Sharing out the kinetic energy in H₄³⁺ as a piece of the triangular lattice

Nuclei 1–4, each of charge 1, are fixed in the xy plane at (0,1), (1,0), (1,2) and (2,1), with x in units of 1.5 and y in units of 1.5√3. An electron in ℝ³, at distances r₁, …, r₄ from them, has H = −½Δ − 1/r₁ − 1/r₂ − 1/r₃ − 1/r₄ in atomic units. How well do fragments of fewer than 4 nuclei bound its ground energy E from below?

Bounds are rounded outwards (lower ones down, upper ones up). Gaps, and the percentages of them closed, come from the printed bounds.

The point group D₂h makes the sites within {1,4} and {2,3} equivalent. The distances are
site | to 1 | to 2 | to 3 | to 4
1 | 0 | 3 | 3 | 3
2 | 3 | 0 | 5.20 | 3

If H is an average of Hamiltonians with charges on fewer sites, E is at least the average of their ground energies, since H's ground state is a trial state for each of these fragments. If each fragment's weight is shared among its images under D₂h, it's enough to match the total charges 2 on {1,4} and 2 on {2,3}. Single atoms do best with charge 4 each and the weights 1/2 and 1/2, which gives E ≥ −8. For more sites, a search with linear programs picks weights, and charges in steps of 0.25. Pairs are certified in spheroidal coordinates, larger fragments by Birman–Schwinger.

With nearest-neighbour pairs:
−½Δ − 2/r₁ − 2/r₂ (sites 3 apart) ≥ −2.715, weight 1
Its images average to H, so E ≥ −2.715.

With all pairs:
−½Δ − 2/r₁ − 2/r₄ (sites 3 apart) ≥ −2.715, weight 1/2
−½Δ − 2/r₂ − 2/r₃ (sites 5.20 apart) ≥ −2.387, weight 1/2
The charges add up: (1/2)(4) = 2 on {1,4}; (1/2)(4) = 2 on {2,3}. So E ≥ −(1/2)(2.715) − (1/2)(2.387) ≥ −2.551.

With triples:
−½Δ − 1/r₁ − 1.25/r₂ − 1.25/r₃ (sites 3, 3, 5.20 apart) ≥ −1.456, weight 1/2
−½Δ − 1.5/r₁ − 1.5/r₂ − 1.5/r₄ (sites 3, 3, 3 apart) ≥ −2.294, weight 1/2
The charges add up: (1/2)(1) + (1/2)(3) = 2 on {1,4}; (1/2)(2.5) + (1/2)(1.5) = 2 on {2,3}. So E ≥ −(1/2)(1.456) − (1/2)(2.294) ≥ −1.875.

All 4 nuclei together, with 18 Sturmian shells each, give −1.6543 ≤ E ≤ −1.6525 in 3.1 s. Gaps are measured from −1.6525.
fragments | site sets tried | lower | gap/(−E) | previous gap closed | added time
atoms | 2 | −8 | 384% | – | –
nearest-neighbour pairs | 2 | −2.715 | 64% | 83% | 0.1 s
all pairs | 3 | −2.551 | 54% | 15% | 0.1 s
triples | 2 | −1.875 | 13% | 75% | 8.7 s

By weight, the chosen pairs are 4.10 apart, against 3.37 over all 6 pairs. Searching again without one pair and its equivalents takes −2.551 to −2.715 for {1,4} and −2.715 for {2,3}. The pair bound lets each fragment choose its own state, with these uncertified moments:
state | ⟨−½Δ⟩ | ⟨1/r⟩ at 1,4 | ⟨1/r⟩ at 2,3
{1,4}, charges 2, 2 | 1.83 | 1.14 | –
{2,3}, charges 2, 2 | 1.99 | – | 1.09
all 4 | 0.45 | 0.639 | 0.413
On average they pay 1.91 of kinetic energy for 4.46 of attraction, where the real state pays 0.45 for 2.1.

The nuclei repel by at least 1.859, so the −1.875 from triples, unlike the atoms' bound, puts this geometry above −0.5, the energy of hydrogen and 3 distant bare nuclei.